Density-matrix bounds for PS⁺ as the orbital space grows

The bond length is set to 1.83 Å. H(M) is the Coulomb Hamiltonian of 10 electrons in the 5 highest filled orbitals of restricted Hartree–Fock/cc-pVDZ and the first M − 5 of their MP2 natural virtual orbitals, with 10 inner orbitals (6 a₁, 2 b₁, 2 b₂) kept full. This finite model is defined by its integrals in double precision, and its lower bounds say nothing about the continuum.

Orbitals (C2v labels; main atomic weights; outer means beyond the valence shells):
1 (a₁): mainly s (σ); S 3s 54%, P 3s 26%
2 (a₁): mainly s (σ); P 3s 44%, S 3s 29%
3 (a₁): σ; S 3p 39%, P 3p 38%
4 (b₁), 5 (b₂): π; S 3p 65%, P 3p 33%
6 (b₁), 7 (b₂): π*; P 3p 62%, S 3p 34%
8 (a₁): σ*; P 3p 37%, S 3p 32%, non-valence 11%
9 (b₁), 10 (b₂): outer π
11 (a₁): outer σ

E(M) is its lowest singlet eigenvalue, in millihartree (mEh) from the Hartree–Fock determinant Φ, at −737.9741 hartree. How tight are the lower bounds at M = 7, 8, 10 and 11, and does a bound for one space hold in the next?

Energy bounds are rounded outwards (lower ones down, upper ones up), and the tabulated MP2, CCSD and CCSD(T) energies towards E. The gaps and percentages that follow come from the printed numbers.

⟨H⟩ is linear in the one- and two-electron density matrices (the moments), so its minimum under conditions that every state obeys is a lower bound, here certified in interval arithmetic. The minimizing moments are called the optimum. With annihilators a, occupations n = a†a and their total N, ⟨B†B⟩ ≥ 0 for any linear combination B of monomials aa (D), a†a† (Q) or a†a (G). For aaa (T1) or a†aa (T2), the three-electron terms cancel in ⟨B†B + BB†⟩ ≥ 0. The moments are spin-invariant, and obey the sum rules ⟨X(N − 10)⟩ = ⟨XS_z⟩ = 0 for X = 1 or a†a.

The MP2 occupations of orbitals 6 to 11 are 0.070, 0.070, 0.035, 0.014, 0.014, 0.013. Full CI gives the trial states Ψ, which are numerically exact.
M | determinants | totally symmetric singlet functions | distinct moments | E ≤
7 | C(7,5)² = 441 | 60 | 209 | −64.582
8 | C(8,5)² = 3,136 | 328 | 352 | −96.365
10 | C(10,5)² = 63,504 | 4,984 | 755 | −128.480
11 | C(11,5)² = 213,444 | 15,548 | 1,111 | −148.528

Lower bounds, each with its gap over the correlation energy −E(M) and its seconds:
M | DQ | DQG | DQG+T1 | DQG+T1+T2
7 | −205.1 (218%, 0.04) | −68.76 (6.5%, 0.08) | −67.61 (4.7%, 0.2) | −65.245 (1.0%, 0.6)
8 | −541 (461%, 0.05) | −106.10 (10%, 0.09) | −102.95 (6.8%, 0.2) | −97.097 (0.76%, 1.4)
10 | −1037 (707%, 0.2) | −168.3 (31%, 0.4) | −147.80 (15%, 0.9) | −130.002 (1.2%, 8.2)
11 | −1422 (857%, 0.5) | −193.0 (30%, 0.7) | −171.3 (15%, 2.0) | −150.286 (1.2%, 19)

At M = 7 (moments are uncertified), the DQG optimum violates T1, for example on orbitals 2 [mainly s (σ)], 3 [σ], 4 [π] and 6 [π*]. Take B₁ = a₄↑a₃↓a₃↑, B₂ = a₄↑a₂↓a₂↑ and B₃ = a₆↓a₆↑a₄↑ (braces are anticommutators).
rounded mean of | Ψ | DQG
{B₁†, B₁} = n₃↑n₃↓n₄↑ + (1−n₃↑)(1−n₃↓)(1−n₄↑) = 1 − n₃↑ − n₃↓ − n₄↑ + n₃↑n₃↓ + n₃↑n₄↑ + n₃↓n₄↑ | 0.9628 | 0.9599
{B₂†, B₂} = n₂↑n₂↓n₄↑ + (1−n₂↑)(1−n₂↓)(1−n₄↑) | 0.9594 | 0.9572
{B₃†, B₃} = n₄↑n₆↑n₆↓ + (1−n₄↑)(1−n₆↑)(1−n₆↓) | 0.0049 | 0.0041
{B₁†, B₂} = [n₄↑ + (1−n₄↑)]a†₃↑a†₃↓a₂↓a₂↑ = a†₃↑a†₃↓a₂↓a₂↑ | 0.0031 | 0.0050
{B₁†, B₃} = [n₄↑ + (1−n₄↑)]a†₃↑a†₃↓a₆↓a₆↑ = a†₃↑a†₃↓a₆↓a₆↑ | −0.0287 | −0.0396
{B₂†, B₃} = [n₄↑ + (1−n₄↑)]a†₂↑a†₂↓a₆↓a₆↑ = a†₂↑a†₂↓a₆↓a₆↑ | −0.0522 | −0.0597
For B = B₁ + B₂ + 16B₃, the last column gives ⟨B†B + BB†⟩ = 0.9599 + 0.9572 + 256×0.0041 + 2×0.0050 − 32×0.0396 − 32×0.0597 = −0.2009, against 0.5940 in Ψ. Alone, this 3×3 block gains next to nothing.

At M = 7, the DQG optimum violates T2, for example on orbitals 4, 5 [π] and 6 [π*]. Take B₁ = a†₅↓a₅↑a₄↑ and B₂ = a†₆↓a₆↑a₄↑.
rounded mean of | Ψ | DQG
{B₁†, B₁} = n₄↑n₅↑(1−n₅↓) + (1−n₄↑)(1−n₅↑)n₅↓ = n₅↓ + n₄↑n₅↑ − n₄↑n₅↓ − n₅↑n₅↓ | 0.0074 | 0.0040
{B₂†, B₂} = n₄↑n₆↑(1−n₆↓) + (1−n₄↑)(1−n₆↑)n₆↓ | 0.0022 | 0.0024
{B₁†, B₂} = [n₄↑ + (1−n₄↑)]a†₅↑a†₆↓a₆↑a₅↓ = a†₅↑a†₆↓a₆↑a₅↓ | 0.0039 | 0.0070
In the last column the cross term's size exceeds the Cauchy–Schwarz limit √(0.0040×0.0024) = 0.0031. For B = B₁ − B₂, ⟨B†B + BB†⟩ = 0.0040 + 0.0024 − 2×0.0070 = −0.0076, against 0.0018 in Ψ. Alone, this 2×2 block gives E ≥ −68.64, closing 2.9% of the gap.

At M = 8, the DQG optimum violates T1, for example on orbitals 2 [mainly s (σ)], 4 [π] and 6 [π*]. Take B₁ = a₄↑a₂↓a₂↑ and B₂ = a₆↓a₆↑a₄↑.
rounded mean of | Ψ | DQG
{B₁†, B₁} = n₂↑n₂↓n₄↑ + (1−n₂↑)(1−n₂↓)(1−n₄↑) = 1 − n₂↑ − n₂↓ − n₄↑ + n₂↑n₂↓ + n₂↑n₄↑ + n₂↓n₄↑ | 0.9571 | 0.9571
{B₂†, B₂} = n₄↑n₆↑n₆↓ + (1−n₄↑)(1−n₆↑)(1−n₆↓) | 0.0051 | 0.0030
{B₁†, B₂} = [n₄↑ + (1−n₄↑)]a†₂↑a†₂↓a₆↓a₆↑ = a†₂↑a†₂↓a₆↓a₆↑ | −0.0532 | −0.0631
In the last column the cross term's size exceeds the Cauchy–Schwarz limit √(0.9571×0.0030) = 0.0536. For B = B₁ + 12B₂, ⟨B†B + BB†⟩ = 0.9571 + 144×0.0030 − 24×0.0631 = −0.1253, against 0.4147 in Ψ. Alone, this 2×2 block gains next to nothing.

At M = 8, the DQG optimum violates T2, for example on orbitals 4, 5 [π] and 7 [π*]. Take B₁ = a†₄↑a₇↑a₅↑ and B₂ = a†₄↓a₇↓a₅↑.
rounded mean of | Ψ | DQG
{B₁†, B₁} = (1−n₄↑)n₅↑n₇↑ + n₄↑(1−n₅↑)(1−n₇↑) = n₄↑ − n₄↑n₅↑ − n₄↑n₇↑ + n₅↑n₇↑ | 0.0036 | 0.0051
{B₂†, B₂} = (1−n₄↓)n₅↑n₇↓ + n₄↓(1−n₅↑)(1−n₇↓) | 0.0101 | 0.0045
{B₁†, B₂} = −[n₅↑ + (1−n₅↑)]a†₄↓a†₇↑a₇↓a₄↑ = −a†₄↓a†₇↑a₇↓a₄↑ | −0.0033 | −0.0065
In the last column the cross term's size exceeds the Cauchy–Schwarz limit √(0.0051×0.0045) = 0.0048. For B = B₁ + B₂, ⟨B†B + BB†⟩ = 0.0051 + 0.0045 − 2×0.0065 = −0.0034, against 0.0071 in Ψ. Alone, this 2×2 block gives E ≥ −106.08, closing 0.2% of the gap.

The best bounds enclose the fall in E at each step. The last two columns name the first trial state that lies below the smaller space's lower bound.
step | at least | at most | undercuts DQG | undercuts DQ
7 → 8 | −65.245 − (−96.365) = 31.12 | −64.582 − (−97.097) = 32.515 | M = 8 | none here
8 → 10 | −97.097 − (−128.480) = 31.383 | −96.365 − (−130.002) = 33.637 | M = 10 | none here
10 → 11 | −130.002 − (−148.528) = 18.526 | −128.480 − (−150.286) = 21.806 | none here | none here
So a bound does not carry over: the best one for M = 7, 8 or 10 is provably false in the next space.

Floating-point approximations, and the side of E(M) on which the bounds put them:
M | MP2 | CCSD | CCSD(T)
7 | −51.4 above | −62.60 above | −63.94 above
8 | −88.5 above | −93.3 above | −95.24 above
10 | −112.4 above | −123.5 above | −127.09 above
11 | −130.9 above | −142.7 above | −147.18 above
With all 21 virtual orbitals, MP2 gives −234.2.